Periodic minorants for the fluxonium potential φ² − 10 cos φ − 5 cos 2φ

A Josephson junction shunted by an inductor, at zero flux, has H = 4n² + V in units of its charging energy, with V = φ² − 10 cos φ − 5 cos 2φ. Here n = −i d/dφ, and φ runs over the whole line. Bound the two lowest levels, E₀ and E₁.

Bounds, including those on π² and E₁ − E₀, are rounded outwards (lower ones down, upper ones up). Gaps come from the printed numbers.

Replacing the cosines by −15 leaves an oscillator of frequency 4, so E₀ ≥ −13.00 and E₁ ≥ −9.00. To do better, take a whole number M, put z = cos(φ/M), and keep the first J of the positive terms in φ² = M²[2(1 − z) + (1/3)(1 − z)² + (4/45)(1 − z)³ + …], for |φ| ≤ πM. Neumann cuts at ±πM only lower the levels, so in each parity the lesser of the inner level and the least V outside is a lower bound. With M = 3, V > 73.2 outside, as π² > 9.8, and J = 1 gives V ≥ −160z⁶ + 240z⁴ − 40z³ − 90z² + 12z + 23 inside. The inner problem's lowest even and odd states ψ have the sign of a factor G, so μₜ = ∫zᵗGψ dφ are moments of a positive measure (Handy and Bessis). Write (H − E)Gh(z) = GR, with primes for d/dz. Then ∫GRψ dφ = 0 is their recursion.
For E₀, with G = 1 and μ₀ = 1:
  R = ((4/9)z² − 4/9)h″ + (4/9)zh′ + (−160z⁶ + 240z⁴ − 40z³ − 90z² + 12z + 23 − E)h
  −160μₜ₊₆ + 240μₜ₊₄ − 40μₜ₊₃ − 90μₜ₊₂ + 12μₜ₊₁ + [(1/9)(4t² + 207) − E]μₜ − (4/9)t(t − 1)μₜ₋₂ = 0
  μ₆ = (23 − E + 12μ₁ − 90μ₂ − 40μ₃ + 240μ₄)/160
  μ₇ = (211μ₁ − 9Eμ₁ + 108μ₂ − 810μ₃ − 360μ₄ + 2160μ₅)/1440
  μ₈ = (605 − 27E + 324μ₁ − 1984μ₂ − 18Eμ₂ − 864μ₃ + 4860μ₄ − 720μ₅)/2880
At E = −8.2,
  h = z⁸ − 2z⁷ + 2z⁵ − 2.44z³ + 2.074z² − 0.7356z + 0.107636
  h′ = 8z⁷ − 14z⁶ + 10z⁴ − 7.32z² + 4.148z − 0.7356
  h″ = 56z⁶ − 84z⁵ + 40z³ − 14.64z + 4.148
  R = −160z¹⁴ + 320z¹³ + 240z¹² − 840z¹¹ − 10z¹⁰ + 1062.4z⁹ − (84644/225)z⁸ − (848092/1125)z⁷ + (16235138/28125)z⁶ + (92308/1125)z⁵ − 160.68336z⁴ − (474728/28125)z³ + (11223331/225000)z² − (2902379/187500)z + 4260059/2812500
R is positive for −1 < z < 1. As h > 0 too, the local energy E + R/h exceeds E, and E₀ > −8.2 (Barta).
For E₁, with G = sin(φ/6) and μ₀ = 1:
  R = ((4/9)z² − 4/9)h″ + ((8/9)z + 4/9)h′ + (−160z⁶ + 240z⁴ − 40z³ − 90z² + 12z + 208/9 − E)h
  −160μₜ₊₆ + 240μₜ₊₄ − 40μₜ₊₃ − 90μₜ₊₂ + 12μₜ₊₁ + [(4/9)(t² + t + 52) − E]μₜ + (4/9)tμₜ₋₁ − (4/9)t(t − 1)μₜ₋₂ = 0
  μ₆ = (208 − 9E + 108μ₁ − 810μ₂ − 360μ₃ + 2160μ₄)/1440
  μ₇ = (4 + 216μ₁ − 9Eμ₁ + 108μ₂ − 810μ₃ − 360μ₄ + 2160μ₅)/1440
  μ₈ = (608 − 27E + 340μ₁ − 1966μ₂ − 18Eμ₂ − 864μ₃ + 4860μ₄ − 720μ₅)/2880
At E = 2,
  h = z⁸ − 4z⁶ + 3z⁵ + 3z⁴ − 5.2z³ + 3.01z² − 0.921z + 0.15036
  h′ = 8z⁷ − 24z⁵ + 15z⁴ + 12z³ − 15.6z² + 6.02z − 0.921
  h″ = 56z⁶ − 120z⁴ + 60z³ + 36z² − 31.2z + 6.02
  R = −160z¹⁴ + 880z¹² − 520z¹¹ − 1530z¹⁰ + 1724z⁹ + (23918/45)z⁸ − (345394/225)z⁷ + 488.3424z⁶ + (19142/75)z⁵ − 110.3736z⁴ − (1031599/22500)z³ + (541201/22500)z² − (215489/112500)z + 2011/22500
R is positive for −1 < z < 1. Also h > 0, so E₁ > 2.

The table has the best bounds found for other M and J too, each with an exactly checked h. Diagonalization guides the choice of M, E and the highest moment, and the times leave out the lower orders run first. The gap is from E₀'s lower bound to its best upper bound, which is given below, relative to E₁ − E₀ ≈ 12.7.

M | J | highest moment in either parity | E₀ ≥ | E₁ ≥ | gap | seconds
3 | 1 | 32 | −7.7467 | 4.914 | 2.4×10⁻⁴ | 1
3 | 2 | 32 | −7.743774 | 4.9401 | 6.7×10⁻⁶ | 1
4 | 1 | 40 | −7.7454 | 4.926 | 1.3×10⁻⁴ | 2
4 | 3 | 48 | −7.7436906 | 4.941649 | 1.6×10⁻⁷ | 3
5 | 4 | 56 | −7.74368924 | 4.94167613 | 5.7×10⁻⁸ | 8
6 | 8 | 64 | −7.74368883 | 4.94167657 | 2.4×10⁻⁸ | 13

For M = 4 and J = 3 the potential is (−28800z⁸ + 57600z⁶ − 39600z⁴ − 64z³ + 11232z² − 2112z + 1069)/45. Moments up to z⁸, z¹², z¹⁶, z²⁰, z²⁴, z³² and z⁴⁰ give E₀ ≥ −15.1, −9.5, −8.15, −7.811, −7.7530, −7.74383 and −7.7436906.

From above, a Gaussian of variance v, and φ times it, have the energies
  1/v + v − 10 exp(−0.5v) − 5 exp(−2v)
  3/v + 3v − 10(1 − v) exp(−0.5v) − 5(1 − 4v) exp(−2v)

oscillator states of each parity | v | E₀ ≤ | E₁ ≤
1 | 0.3 | −7.717 | 5.43
4 | 0.3 | −7.74333 | 4.959
12 | 0.3 | −7.74368852 | 4.9416783
45 | 0.4 | −7.74368852 | 4.94167682

So the best bounds put the transition energy E₁ − E₀ in [12.68536509, 12.68536565].